Inner projections for two particles on a sphere, with inverse-quartic repulsion

Two spin-½ fermions on the surface of a sphere in ℝ³ have H = −½(∇₁² + ∇₂²) + V, with V = 10/r⁴ along the chord r, for unit radius. E is the lowest level of symmetry ³Pᵉ, whose states are functions of r times x₁y₂ − x₂y₁.

Bounds are rounded outwards (lower ones down, upper ones up). Gaps come from the printed numbers.

Write the state as f(r) times the free state with orbital momenta 1 and 1. On f, H = 2 + K + V, and means ⟨…⟩ have the weight r³(4 − r²) on [0, 2]. Here Krᵏ = ¼k(k + 6) rᵏ − k(k + 2) rᵏ⁻², so Kr = −3/r + (7/4)r and Kr² = −8 + 4r². Its levels are 0, 4, 10, … ⟨Krᵏ⟩ = 0 and ⟨r⟩ = 48/35 give ⟨r⁻¹⟩ = 4/5, ⟨r²⟩ = 2, ⟨r³⟩ = 64/21, ⟨r⁴⟩ = 24/5, ⟨r⁵⟩ = 256/33, ⟨r⁶⟩ = 64/5, ⟨r⁷⟩ = 3072/143 and ⟨r⁸⟩ = 256/7.

Schwarz's inequality gives V ≥ |g⟩⟨g|/⟨g²/V⟩ for any g. Choosing g = (K − ε)f makes this weaker repulsion solvable: it lifts as many of K's levels above ε as the quadratic form G = ⟨fg⟩ + ⟨g²/V⟩ has negative directions. Try f = 1, with Kf = 0 and 1/V = r⁴/10:
⟨r⁴f²⟩ = ⟨r⁴⟩ = 24/5.
So G = (12/25)ε² − ε, negative from 0 to 2.083. Hence E − 2 ≥ 2.083.

At ε = 2.622, one level must be lifted:
f = 1 − 0.17r − 2.9r²
g = 0.51/r + 20.578 + 0.14824r − 3.9962r²
⟨fg⟩ ≈ ⟨0.51/r + 20.4913 − 4.82902r − 63.6976r² + 0.249458r³ + 11.58898r⁴⟩ ≈ −56.7312
⟨g²/V⟩ ≈ ⟨0.02601r² + 2.098956r³ + 42.36053r⁴ + 0.2024841r⁵ − 16.44456r⁶ − 0.1184793r⁷ + 1.596961r⁸⟩ ≈ 56.7177.
G ≈ −0.0135 < 0, so E − 2 ≥ 2.622. Bazley's projection on 1, 2, 4, 8 and 16 of K's eigenfunctions gives 2.083, 2.622, 2.6282, 2.633277 and 2.63331175.

Building f from the first n of 1, r, r², …, with Rayleigh–Ritz in r, r², r³, …, encloses E − 2. Gaps are relative to V's shift of this level, about 2.63.
n | lower | upper | gap | time
2 | 2.51 | 2.65 | 5.3% | 10 ms
3 | 2.622 | 2.648 | 0.99% | 10 ms
4 | 2.6326 | 2.6351 | 0.095% | 10 ms
6 | 2.63311 | 2.63356 | 0.017% | 20 ms
8 | 2.633300 | 2.633319 | 0.00072% | 30 ms
12 | 2.63331179 | 2.63331221 | 1.6×10⁻⁵% | 60 ms
16 | 2.6333120329 | 2.6333120429 | 3.8×10⁻⁷% | 0.11 s
So 4.6333120329 ≤ E ≤ 4.6333120429.